Building Bazley's bound for ¹Σ⁺, ³Σ⁺ and ³Π in BeLi⁵⁺ at R = 2 bohr

Two electrons move in the continuum around fixed nuclei: Be and Li are a distance R apart, where R = 2. In atomic units Ĥ = h₁ + h₂ + 1/r₁₂, with h = −∇²/2 − 4/r_Be − 3/r_Li. Energies omit the nuclear repulsion, 12/2 = 6. The point group is C∞v, of whose rotations about the z axis only multiples of 45° are used to sort the states. In each of the sectors ¹Σ⁺ (totally symmetric), ³Σ⁺ and ³Π (transforming like x), the levels are E₀ ≤ E₁ ≤ …, with each multiplet counted once. Which configurations carry the lower bound on E₀?

Bounds are rounded outwards (lower ones down, upper ones up). Gaps and percentages come from the printed numbers.

The states of h below −1.1 are counted by the eigenvalues above 1 of its Birman–Schwinger kernel. Expanding that in 1300 Sturmians, with a bound on the rest, shows that eigenvalue number 32 is at most 0.978, so there are only 31: 11×σ + 6×π + 3×δ + φ. Gaussian orbitals |i⟩ approximate those, and 4×σ + 2×π more, marked °, allow for correlation. Bounds on their residuals prove h ≥ Σ eᵢ|i⟩⟨i| − 1.1(1 − P), where P projects on all 39. These are the main ones used below, with their radius about the centre of charge, their mean inverse distance from each kind of centre (which shows where they sit) and their e:

orbital | √⟨r²⟩ | ⟨1/r_Be⟩ | ⟨1/r_Li⟩ | e
1σ | 0.948 | 4.00 | 0.50 | −9.512
2σ | 1.23 | 0.52 | 2.96 | −6.531
3σ | 1.11 | 1.06 | 0.94 | −3.811
1π | 1.41 | 0.96 | 0.58 | −3.493
4σ | 1.9 | 1.05 | 0.39 | −3.103
2π | 1.8 | 0.63 | 0.79 | −2.696
5σ | 2.3 | 0.42 | 0.83 | −2.509
3π | 2.8 | 0.49 | 0.38 | −1.847
8σ | 3.4 | 0.51 | 0.28 | −1.639
6π | 4.7 | 0.30 | 0.26 | −1.141
12σ° | 1.9 | 1.99 | 0.65 | −0.695
7π° | 2.0 | 0.80 | 1.32 | −0.624
8π° | 2.0 | 1.52 | 0.72 | −0.506
13σ° | 2.3 | 0.76 | 1.38 | −0.362
14σ° | 1.8 | 2.19 | 1.95 | 0.056
15σ° | 2.0 | 1.86 | 2.31 | 0.274

Without repulsion a configuration has its bare energy, the sum of its e. A state with an electron outside P is only known to lie above −9.512 − 1.1 = −10.612, a ceiling on every bound from these orbitals. Bazley's projection restores part of the repulsion: by Cauchy–Schwarz, 1/r₁₂ is at least the operator that is (Q r₁₂ Q)⁻¹ on a set Q of configurations and 0 elsewhere, so that replacement lowers every level. A bound is set either by an eigenvalue of the matrix inside Q or by something left outside. Q starts from the lowest configuration. Each later step adds the lowest one outside if that holds the bound down, and otherwise the one that gains most at that step. The first few give a certificate: with their bare energies D on a diagonal and a rounded matrix M ≥ Q r₁₂ Q, completing squares in D + M⁻¹ − x leaves as many negative ones as there are eigenvalues below x. That is done with the exact M⁻¹ and shown rounded, without terms under 0.0005, and rounding M and x can leave it a little below the table's row for the same configurations. The conclusions use each table's last row, and not these short certificates.

¹Σ⁺ has 15·16/2 (σ⊗σ) + 8·9/2 (π⊗π) + 3·4/2 (δ⊗δ) + 1·2/2 (φ⊗φ) = 163 configurations. From above, 128 correlated Gaussians give −16.6761, which leaves 2.3479 to recover from bare (1σ)².

added to Q | its bare energy | bound set by | E₀ ≥ | recovered
(1σ)² | −9.512 − 9.512 = −19.024 | Q's matrix | −17.200 | 77.7%
1σ 4σ | −9.512 − 3.103 = −12.615 | Q's matrix | −17.167 | 79.1%
1σ 3σ | −9.512 − 3.811 = −13.323 | Q's matrix | −17.146 | 80.0%
1σ 14σ° | −9.512 + 0.056 = −9.456 | Q's matrix | −17.129 | 80.7%
1σ 15σ° | −9.512 + 0.274 = −9.238 | Q's matrix | −17.106 | 81.7%
1σ 12σ° | −9.512 − 0.695 = −10.207 | Q's matrix | −17.086 | 82.5%
1σ 8σ | −9.512 − 1.639 = −11.151 | Q's matrix | −17.063 | 83.5%
all 163 |  | Q's matrix | −16.901 | 90.4%

For the first three, with x = −17.149:

rows of M | rows of M⁻¹, to four decimals | diagonal of D + M⁻¹ − x
0.549  −0.125  0.107 | 1.8849  0.1595  −0.1390 | 0.0099
−0.125  1.376  −0.116 | 0.1595  0.7457  0.0527 | 5.2797
0.107  −0.116  1.318 | −0.1390  0.0527  0.7746 | 4.6006

The quadratic form is about 5.280(v₂ + 0.030v₁ + 0.010v₃)² + 4.600(v₃ − 0.031v₁)² + 0.0008v₁². Outside Q nothing is below 1σ 2σ at −16.043, so E₀ ≥ −17.149, against the table's −17.146.

³Σ⁺ has 15·14/2 (σ⊗σ) + 8·7/2 (π⊗π) + 3·2/2 (δ⊗δ) = 136 configurations. From above, 128 correlated Gaussians give −15.5170, which leaves 0.5260 to recover from bare 1σ 2σ.

added to Q | its bare energy | bound set by | E₀ ≥ | recovered
1σ 2σ | −9.512 − 6.531 = −16.043 | Q's matrix | −15.547 | 94.3%
1σ 3σ | −9.512 − 3.811 = −13.323 | Q's matrix | −15.541 | 95.4%
1σ 5σ | −9.512 − 2.509 = −12.021 | Q's matrix | −15.539 | 95.8%
2σ 3σ | −6.531 − 3.811 = −10.342 | Q's matrix | −15.537 | 96.2%
1σ 13σ° | −9.512 − 0.362 = −9.874 | Q's matrix | −15.535 | 96.6%
2σ 4σ | −6.531 − 3.103 = −9.634 | Q's matrix | −15.533 | 97.0%
2σ 12σ° | −6.531 − 0.695 = −7.226 | Q's matrix | −15.532 | 97.1%
all 136 |  | Q's matrix | −15.527 | 98.1%

For the first three, with x = −15.54:

rows of M | rows of M⁻¹, to four decimals | diagonal of D + M⁻¹ − x
2.017  −0.208  −0.178 | 0.5064  0.0759  0.0315 | 0.0034
−0.208  1.378  0.023 | 0.0759  0.7372  −0.0012 | 2.9542
−0.178  0.023  2.802 | 0.0315  −0.0012  0.3589 | 3.8779

The quadratic form is about 3.878(v₃ + 0.008v₁)² + 2.954(v₂ + 0.026v₁)² + 0.0012v₁². Outside Q nothing is below 1σ 4σ at −12.615, so E₀ ≥ −15.54, against the table's −15.539.

³Π has 15·8 (σ⊗π) + 8·3 (π⊗δ) + 3·1 (δ⊗φ) = 147 configurations. From above, 256 correlated Gaussians give −12.2131, which leaves 0.7919 to recover from bare 1σ 1π.

added to Q | its bare energy | bound set by | E₀ ≥ | recovered
1σ 1π | −9.512 − 3.493 = −13.005 | Q's matrix | −12.286 | 90.8%
1σ 3π | −9.512 − 1.847 = −11.359 | Q's matrix | −12.272 | 92.6%
1π 4σ | −3.493 − 3.103 = −6.596 | Q's matrix | −12.269 | 92.9%
1σ 2π | −9.512 − 2.696 = −12.208 | Q's matrix | −12.265 | 93.4%
1σ 6π | −9.512 − 1.141 = −10.653 | Q's matrix | −12.262 | 93.8%
1σ 8π° | −9.512 − 0.506 = −10.018 | Q's matrix | −12.259 | 94.2%
1σ 7π° | −9.512 − 0.624 = −10.136 | Q's matrix | −12.254 | 94.8%
all 147 |  | Q's matrix | −12.234 | 97.4%

For the first three, with x = −12.27:

rows of M | rows of M⁻¹, to four decimals | diagonal of D + M⁻¹ − x
1.392  −0.314  −0.127 | 0.7423  0.0883  0.0439 | 0.0073
−0.314  2.629  0.019 | 0.0883  0.3909  0.0018 | 1.3019
−0.127  0.019  2.107 | 0.0439  0.0018  0.4772 | 6.1512

The quadratic form is about 6.151(v₃ + 0.007v₁)² + 1.302(v₂ + 0.068v₁)² + 0.0010v₁². Outside Q nothing is below 1σ 2π at −12.208, so E₀ ≥ −12.27, against the table's −12.269.

Taking out of the full Q every configuration with an orbital of one symmetry lowers the bounds by:

orbitals | ¹Σ⁺ | ³Σ⁺ | ³Π
σ | 2.123 (to bare (1σ)²) | 0.516 (to bare 1σ 2σ) | 0.771 (to bare 1σ 1π)
π | 0.046 | under 0.001 | 0.771 (to bare 1σ 1π)
δ | under 0.001 | under 0.001 | 0.003
φ | under 0.001 | unused | under 0.001

The full bounds took 10 s. In the vector that attains each (uncertified), the slack comes from the projected repulsion and from replacing h by e. Those two parts reach from the unrounded bound up to that vector's own true energy, and so need not add up to the gap to the Gaussians' upper bound. That gap is also given relative to the ionization energy (the ion's ground energy, from a separate trial function, less this level's upper bound: −9.506 + 16.676 = 7.170 for ¹Σ⁺, −9.506 + 15.517 = 6.011 for ³Σ⁺, −9.506 + 12.213 = 2.707 for ³Π).

sector | leading weights | true − projected repulsion | ⟨h₁ + h₂⟩ − bare | gap
¹Σ⁺ | (1σ)² 0.987, 1σ 4σ 0.0030, 1σ 3σ 0.0029 | 2.2570 − 2.0369 = 0.2201 | 0.0265 | 0.2249 (3.1%)
³Σ⁺ | 1σ 2σ 0.999, 1σ 3σ 0.00069, 1σ 5σ 0.00010 | 0.5142 − 0.5134 = 0.0008 | 0.0087 | 0.0100 (0.17%)
³Π | 1σ 1π 0.916, 1σ 2π 0.073, 1σ 3π 0.0076 | 0.7051 − 0.6911 = 0.0140 | 0.0118 | 0.0209 (0.77%)